Sharing out the kinetic energy in He₂H₆⁹⁺ as a piece of the square lattice

Nuclei 1–8, of charges 2, 1, 1, 1, 1, 1, 1, 2, are fixed in the xy plane at (0,0), (0,1), (0,2), (1,0), (1,1), (1,2), (2,1) and (2,2), in units of 1.2. An electron in ℝ³, at distances r₁, …, r₈ from them, has H = −½Δ − 2/r₁ − 1/r₂ − … − 1/r₇ − 2/r₈ in atomic units. How well do fragments of fewer than 8 nuclei bound its ground energy E from below?

Bounds are rounded outwards (lower ones down, upper ones up). Gaps, and the percentages of them closed, come from the printed bounds.

The point group C₂v makes the sites within {1,8}, {2,6} and {4,7} equivalent. The distances are
site | to 1 | to 2 | to 3 | to 4 | to 5 | to 6 | to 7 | to 8
1 | 0 | 1.2 | 2.4 | 1.2 | 1.70 | 2.68 | 2.68 | 3.39
2 | 1.2 | 0 | 1.2 | 1.70 | 1.2 | 1.70 | 2.4 | 2.68
3 | 2.4 | 1.2 | 0 | 2.68 | 1.70 | 1.2 | 2.68 | 2.4
4 | 1.2 | 1.70 | 2.68 | 0 | 1.2 | 2.4 | 1.70 | 2.68
5 | 1.70 | 1.2 | 1.70 | 1.2 | 0 | 1.2 | 1.2 | 1.70

If H is an average of Hamiltonians with charges on fewer sites, E is at least the average of their ground energies, since H's ground state is a trial state for each of these fragments. If each fragment's weight is shared among its images under C₂v, it's enough to match the total charges 4 on {1,8}, 2 on {2,6}, 1 on {3}, 2 on {4,7} and 1 on {5}. Single atoms do best with charge 10 each and the weights 2/5, 1/5, 1/10, 1/5 and 1/10, which gives E ≥ −50. For more sites, a search with linear programs picks weights, and charges in steps of 0.5. Beyond pairs it skips some sets of sites, favouring the most spread out. Pairs are certified in spheroidal coordinates, larger fragments by Birman–Schwinger.

With nearest-neighbour pairs:
−½Δ − 6/r₁ − 4/r₂ (sites 1.2 apart) ≥ −21.35, weight 1/3
−½Δ − 6/r₁ − 4/r₄ (sites 1.2 apart) ≥ −21.35, weight 1/3
−½Δ − 4/r₂ − 6/r₃ (sites 1.2 apart) ≥ −21.35, weight 1/6
−½Δ − 4/r₄ − 6/r₅ (sites 1.2 apart) ≥ −21.35, weight 1/6
The charges add up: (1/3)(6) + (1/3)(6) = 4 on {1,8}; (1/3)(4) + (1/6)(4) = 2 on {2,6}; (1/6)(6) = 1 on {3}; (1/3)(4) + (1/6)(4) = 2 on {4,7}; (1/6)(6) = 1 on {5}. So E ≥ −(1/3)(21.35) − (1/3)(21.35) − (1/6)(21.35) − (1/6)(21.35) ≥ −21.35.

With all pairs:
−½Δ − 5/r₁ − 5/r₈ (sites 3.39 apart) ≥ −13.98, weight 2/5
−½Δ − 5/r₂ − 5/r₇ (sites 2.4 apart) ≥ −14.59, weight 2/5
−½Δ − 5/r₃ − 5/r₅ (sites 1.70 apart) ≥ −15.50, weight 1/5
The charges add up: (2/5)(10) = 4 on {1,8}; (2/5)(5) = 2 on {2,6}; (1/5)(5) = 1 on {3}; (2/5)(5) = 2 on {4,7}; (1/5)(5) = 1 on {5}. So E ≥ −(2/5)(13.98) − (2/5)(14.59) − (1/5)(15.50) ≥ −14.53.

With triples:
−½Δ − 3/r₁ − 3/r₃ − 3/r₇ (sites 2.4, 2.68, 2.68 apart) ≥ −6.98, weight 2/9
−½Δ − 3/r₁ − 3/r₃ − 3/r₈ (sites 2.4, 3.39, 2.4 apart) ≥ −7.07, weight 1/9
−½Δ − 3.5/r₁ − 3.5/r₅ − 3.5/r₈ (sites 1.70, 3.39, 1.70 apart) ≥ −10.31, weight 2/7
−½Δ − 3.5/r₁ − 3.5/r₆ − 3.5/r₇ (sites 2.68, 2.68, 1.70 apart) ≥ −9.72, weight 4/21
−½Δ − 3.5/r₂ − 3.5/r₄ − 3.5/r₆ (sites 1.70, 1.70, 2.4 apart) ≥ −10.39, weight 4/21
The charges add up: (2/9)(3) + (1/9)(6) + (2/7)(7) + (4/21)(3.5) = 4 on {1,8}; (4/21)(3.5) + (4/21)(7) = 2 on {2,6}; (2/9)(3) + (1/9)(3) = 1 on {3}; (2/9)(3) + (4/21)(3.5) + (4/21)(3.5) = 2 on {4,7}; (2/7)(3.5) = 1 on {5}. So E ≥ −(2/9)(6.98) − (1/9)(7.07) − (2/7)(10.31) − (4/21)(9.72) − (4/21)(10.39) ≥ −9.12.

With quadruples:
−½Δ − 2.5/r₁ − 2/r₂ − 2.5/r₅ − 3/r₈ (sites 1.2, 1.70, 3.39, 1.2, 2.68, 1.70 apart) ≥ −8.36, weight 2/25
−½Δ − 2.5/r₁ − 2.5/r₂ − 2.5/r₇ − 2.5/r₈ (sites 1.2, 2.68, 3.39, 2.4, 2.68, 1.2 apart) ≥ −7.63, weight 34/125
−½Δ − 2.5/r₁ − 2.5/r₃ − 2/r₅ − 2.5/r₈ (sites 2.4, 1.70, 3.39, 1.70, 2.4, 1.70 apart) ≥ −6.80, weight 2/5
−½Δ − 2.5/r₁ − 2/r₄ − 2.5/r₆ − 2.5/r₇ (sites 1.2, 2.68, 2.68, 2.4, 1.70, 1.70 apart) ≥ −7.20, weight 2/25
−½Δ − 2.5/r₂ − 2.5/r₄ − 2.5/r₆ − 2.5/r₇ (sites 1.70, 1.70, 2.4, 2.4, 1.70, 1.70 apart) ≥ −7.74, weight 6/125
−½Δ − 3/r₂ − 3/r₄ − 3/r₆ − 3/r₇ ≥ −9.83, weight 3/25
The charges add up: (2/25)(5.5) + (34/125)(5) + (2/5)(5) + (2/25)(2.5) = 4 on {1,8}; (2/25)(2) + (34/125)(2.5) + (2/25)(2.5) + (6/125)(5) + (3/25)(6) = 2 on {2,6}; (2/5)(2.5) = 1 on {3}; (34/125)(2.5) + (2/25)(4.5) + (6/125)(5) + (3/25)(6) = 2 on {4,7}; (2/25)(2.5) + (2/5)(2) = 1 on {5}. So E ≥ −(2/25)(8.36) − (34/125)(7.63) − (2/5)(6.80) − (2/25)(7.20) − (6/125)(7.74) − (3/25)(9.83) ≥ −7.60.

All 8 nuclei together, with 11 Sturmian shells each, give −6.779 ≤ E ≤ −6.750 in 2.2 s. Gaps are measured from −6.750.
fragments | site sets tried | lower | gap/(−E) | previous gap closed | added time
atoms | 5 | −50 | 641% | – | –
nearest-neighbour pairs | 5 | −21.35 | 216% | 66% | 0.3 s
all pairs | 16 | −14.53 | 115% | 47% | 0.2 s
triples | 13 | −9.12 | 35% | 70% | 16 s
quadruples | 13 | −7.60 | 13% | 64% | 25 s

By weight, the chosen pairs are 2.66 apart, against 1.89 over all 28 pairs. Searching again without one pair and its equivalents takes −14.53 to −14.60 for {1,8}, −14.60 for {2,7} and −14.57 for {3,5}. The pair bound lets each fragment choose its own state, with these uncertified moments:
state | ⟨−½Δ⟩ | ⟨1/r⟩ at 1,8 | ⟨1/r⟩ at 2,6 | ⟨1/r⟩ at 3 | ⟨1/r⟩ at 4,7 | ⟨1/r⟩ at 5
{1,8}, charges 5, 5 | 12.5 | 2.65 | – | – | – | –
{2,7}, charges 5, 5 | 12.5 | – | 2.71 | – | 2.71 | –
{3,5}, charges 5, 5 | 12.3 | – | – | 2.77 | – | 2.77
all 8 | 1.3 | 0.764 | 0.863 | 0.604 | 0.749 | 1.19
On average they pay 12.5 of kinetic energy for 27.0 of attraction, where the real state pays 1.3 for 8.1.

The nuclei repel by at least 24.37, so the −21.35 from nearest-neighbour pairs, unlike the atoms' bound, puts this geometry above −2, the energy of He⁺ and 7 distant bare nuclei.